One hole at infinite repulsion on a graph of seven sites and nine bonds

Six electrons, at most one to a site, move with the hopping T for each spin, whose one-particle matrix is also called T. For this Hamiltonian H, enclose the lowest eigenvalue E₀, and compare it with the fully polarized states, for
  (a) T = −(c₁†c₂ + c₂†c₃ + c₂†c₄ + c₃†c₄ + 2c₄†c₅ + 2c₄†c₆ + 2c₄†c₇ + c₅†c₇ + c₆†c₇ + h.c.)
  (b) T = −(c₁†c₂ + c₂†c₃ + c₂†c₄ + c₃†c₄ + c₄†c₅ + c₄†c₆ + c₄†c₇ + c₅†c₇ + c₆†c₇ + h.c.)
  (c) T = −(c₁†c₂ + c₂†c₃ + c₂†c₄ + c₃†c₄ + c₄†c₅ + c₄†c₆ + c₄†c₇ + 2c₅†c₇ + 2c₆†c₇ + h.c.)

Bounds are rounded outwards (lower ones down, upper ones up). Percentages come from the rounded numbers as printed.

(a) Split a state by the hole's site. Each hop maps one part unitarily onto another, so by Cauchy–Schwarz the energy is at least that of one particle whose amplitudes are the parts' norms, with every hopping negative (Nagaoka). For a positive vector, the least ratio of image to vector bounds that matrix from below. The negative hoppings map (2, 8, 8, 25, 15, 15, 18) to (−8, −35, −33, −112, −68, −68, −80), so E₀ ≥ −68/15 ≥ −4.5334.

Among polarized electrons the hole moves with −T. For the hole's amplitudes x in a polarized state, xᵀ(7/2 − T)x = (1/14)(7x₁ + 2x₂)² + (1/14)(2x₂ + 7x₃ + 2x₄)² + (1/574)(41x₂ + 10x₄)² + (1/14)(4x₄ + 7x₅ + 2x₇)² + (1/14)(4x₄ + 7x₆ + 2x₇)² + (1/574)(12x₄ + 41x₇)² + (289/574)x₄², so no polarized state lies below −7/2.

Pair the electrons instead, in singlets (i,j) = (c†ᵢ↑c†ⱼ↓ + c†ⱼ↑c†ᵢ↓)/√2, and add up one pairing for each site of the hole:
hole | singlets | amplitude a
1 | (2,5)(3,4)(6,7) | 0
2 | (1,5)(3,4)(6,7) | 1
3 | (1,5)(2,4)(6,7) | 1
4 | (1,5)(2,3)(6,7) | 3
5 | (1,4)(2,3)(6,7) | 1
6 | (1,5)(2,3)(4,7) | 2
7 | (1,5)(2,3)(4,6) | 2
A hop moves one end of a singlet, and each loop of 2k sites by which two pairings differ gives their overlap a factor (−½)ᵏ⁻¹. The hops have the overlaps 1 on 1–2, 2–3, 2–4, 3–4, 4–5, 4–6, 4–7, 6–7; −1/2 on 5–7. So ⟨H⟩ = −2Σ |Tᵢⱼ|·overlap·aᵢaⱼ/Σ aᵢ² = −2(1 + 3 + 3 + 6 + 12 + 12 − 1 + 4)/20 = −4, and no ground state is fully polarized.

Hence −4.5334 ≤ E₀ ≤ −4, a gap of 13% of the trial energy's depth below the spectrum's mean (at 0). Numerically (uncertified) E₀ ≈ −4.2005, so the lower bound has 62% of the slack.

(b) The negative hoppings map (4, 11, 10, 19, 11, 11, 14) to (−11, −33, −30, −57, −33, −33, −41), so E₀ ≥ −3.

For the hole's amplitudes x in a polarized state, xᵀ(2 − T)x = (1/2)(2x₁ + x₂)² + (1/2)(x₂ + 2x₃ + x₄)² + (1/4)(2x₂ + x₄)² + (1/2)(x₄ + 2x₅ + x₇)² + (1/2)(x₄ + 2x₆ + x₇)² + (1/4)x₄² + x₇², so no polarized state lies below −2.

Pair the electrons instead:
hole | singlets | amplitude a
1 | (2,5)(3,4)(6,7) | 1
2 | (1,5)(3,4)(6,7) | 2
3 | (1,5)(2,4)(6,7) | 2
4 | (1,5)(2,3)(6,7) | 3
5 | (1,6)(2,3)(4,7) | −1
6 | (1,5)(2,3)(4,7) | 2
7 | (1,5)(2,3)(4,6) | 2
The hops have the overlaps 1 on 1–2, 2–3, 2–4, 3–4, 4–6, 4–7, 6–7; −1/2 on 4–5, 5–7. So ⟨H⟩ = −2(2 + 4 + 6 + 6 + 3/2 + 6 + 6 + 1 + 4)/27 = −73/27 ≤ −2.7037, and no ground state is fully polarized.

Hence −3 ≤ E₀ ≤ −2.7037, a gap of 11% of the trial energy's depth below the spectrum's mean (at 0). Numerically E₀ ≈ −2.8136, so the lower bound has 63% of the slack.

(c) The negative hoppings map (3, 8, 8, 19, 17, 17, 23) to (−8, −30, −27, −73, −65, −65, −87), so E₀ ≥ −73/19 ≥ −3.8422.

For the hole's amplitudes x in a polarized state, xᵀ(3 − T)x = (1/3)(3x₁ + x₂)² + (1/3)(x₂ + 3x₃ + x₄)² + (1/21)(7x₂ + 2x₄)² + (1/3)(x₄ + 3x₅ + 2x₇)² + (1/3)(x₄ + 3x₆ + 2x₇)² + (1/3)(−x₄ + x₇)² + (31/21)x₄², so no polarized state lies below −3.

Pair the electrons instead:
hole | singlets | amplitude a
1 | (2,6)(3,7)(4,5) | 0
2 | (1,5)(3,4)(6,7) | 2
3 | (1,5)(2,4)(6,7) | 2
4 | (1,5)(2,3)(6,7) | 4
5 | (1,7)(2,3)(4,6) | 3
6 | (1,5)(2,3)(4,7) | 5
7 | (1,5)(2,3)(4,6) | 6
The hops have the overlaps 1/4 on 1–2; 1 on 2–3, 2–4, 3–4, 4–6, 4–7, 5–7, 6–7; −1/2 on 4–5. So ⟨H⟩ = −2(4 + 8 + 8 − 6 + 20 + 24 + 36 + 60)/94 = −154/47 ≤ −3.2765, and no ground state is fully polarized.

Hence −3.8422 ≤ E₀ ≤ −3.2765, a gap of 17% of the trial energy's depth below the spectrum's mean (at 0). Numerically E₀ ≈ −3.4906, so the lower bound has 62% of the slack.